O(3) quantum rotors on the simple orthorhombic lattice

Each site of the infinite simple orthorhombic lattice has a unit vector n with 3 components, whose squared angular momentum L² has levels l(l + 1). A site has 2 a-axis bonds, 2 b-axis bonds and 2 c-axis bonds.
H = ½ Σ L_i² − (1/8) Σ_a-axis n_i·n_j − ¼ Σ_b-axis n_i·n_j − (3/8) Σ_c-axis n_i·n_j.
Bound the ground-state energy per site, e.

Bounds are rounded outwards (lower ones down, upper ones up). Gaps come from the printed bounds.

Write the coupling as −¾n·γn, where the matrix γ has 1/12 on a-axis bonds, 1/6 on b-axis bonds and 1/4 on c-axis bonds. Then −1 ≤ γ ≤ 1, and dropping L² gives e ≥ −3/4. Next give each bond the share |γ_ij| of its ends' kinetic energy. Its ground state is rotation invariant, and there it is |γ_ij| times the pendulum L² − (3/2) cos θ, with cos θ = n_i·n_j, which is tridiagonal on the zonal harmonics C_l, since cos θ C_l = ((l + 1)C_(l+1) + l C_(l−1))/(2l + 1). Its off-diagonal entries are negative, so putting any positive numbers in place of the C_l bounds it by the least ratio of a row's value to its C_l. Successive ratios C_l/C_(l−1) = 0.224, 0.0955, 0.0561, 1, 1, … give at least −0.3364. The shares add up to ½ per site, so e ≥ −0.169.

Completing a square gives L_i² ≥ div F_i − F_i² for any tangent field F_i. For a matrix B = b(γ), let F_i be the part of (Bn)_i tangent to the sphere, and s = n_i·(Bn)_i. Then L_i² ≥ 2(B_ii − s) + s² − (Bn)_i², and s² − 2s ≥ −1. What is left of H is a quadratic form in unit vectors, which its extreme eigenvalue bounds, so
e ≥ tr b − 1/2 − ½ max(b² + (3/2)γ),
with the trace taken per site and the maximum over −1 ≤ γ ≤ 1. Closed walks, with steps u = 1/12, v = 1/6 and w = 1/4, give tr γ² = 2u² + 2v² + 2w² = 7/36 and tr γ⁴ = 6u⁴ + 24u²v² + 24u²w² + 6v⁴ + 24v²w² + 6w⁴ = 49/576, while tr γ = tr γ³ = 0.
b = 1.273 − 0.589γ has tr b = 1.273 and b² + (3/2)γ = 1.620529 + 0.000406γ + 0.346921γ² ≤ 1.9679, so e ≥ −0.211.
b = 1.286 − 0.631γ − 0.247γ² has tr b ≈ 1.23797 and b² + (3/2)γ = 1.653796 − 0.122932γ − 0.237123γ² + 0.311714γ³ + 0.061009γ⁴ ≤ 1.6666, so e ≥ −0.096.
b = 1.264 − 0.593γ − 0.228γ² − 0.131γ³ has tr b ≈ 1.21967 and b² + (3/2)γ = 1.597696 + 0.000896γ − 0.224735γ² − 0.06076γ³ + 0.20735γ⁴ + 0.059736γ⁵ + 0.017161γ⁶ ≤ 1.5977, so e ≥ −0.080.
The spherical model's b = √(1.5 − (3/2)γ) has tr b ≥ 1.1883 by Gauss quadrature, so e ≥ −0.062, which is the spin-wave energy less 1/2.

From above, independent rotors with |ψ|² = exp(κ cos θ) have ⟨cos θ⟩ = m(κ) = coth κ − 1/κ and energy ¼κm − ¾m². No κ that was tried goes below 0. Let h = (3/2)γn. The Jastrow state |ψ|² = exp(½β Σ n·h) has, by parts, the energy (¼β − ½)⟨n·h⟩. Take β = 0.89. Given the neighbours, n·h has the mean |h|m(β|h|). As m(x)/x falls, |h| ≤ 3/2, and ⟨h²⟩ ≥ 7/16 by Griffiths' inequality, ⟨n·h⟩ ≥ (7/24)m(1.335) ≥ 0.1165, and e ≤ −0.032.

The table collects the lower bounds, by the degree of b. Gaps to −0.032 are relative to the best trial state's |e|, 0.032.
method | e ≥ | gap | seconds
single bonds | −0.169 | 428% | –
degree 1 | −0.211 | 559% | 0.008
degree 2 | −0.096 | 200% | 0.008
degree 3 | −0.080 | 150% | 0.009
degree 5 | −0.067 | 109% | 0.02
degree 8 | −0.063 | 97% | 0.03
square root | −0.062 | 94% | 0.09
So −0.062 ≤ e ≤ −0.032. Second-order perturbation theory gives −(1/64 + 1/16 + 9/64)/6 ≈ −0.036, which isn't excluded. Spin waves give −3/4 + 1.188 ≈ 0.44, above a trial state.
The structure factor S(k) averages to n² = 1 over the zone. For k ≠ 0, reflection positivity caps each component's susceptibility at 1/ε, with ε = (3/2)(1 − γ(k)), and its double commutator with H is 2/3. So S(k) ≤ ½√(6/ε), whose average is at most ½√6 × 0.929. That is 1.14, which doesn't prove long-range order.

With the coupling scaled, and the better lower bound's gap relative to the size of the upper bound:
factor | e ≥ (bonds) | e ≥ (square root) | e ≤ | state | gap
1/8 | −0.002926 | −0.000857 | −0.000568 | Jastrow | 51%
1/4 | −0.01163 | −0.00344 | −0.00225 | Jastrow | 53%
1/2 | −0.0455 | −0.0139 | −0.0088 | Jastrow | 58%
2 | −0.548 | −0.320 | −0.181 | product | 77%
4 | −1.531 | −1.124 | −0.943 | product | 19%
16 | −8.797 | −7.747 | −7.483 | product | 3.5%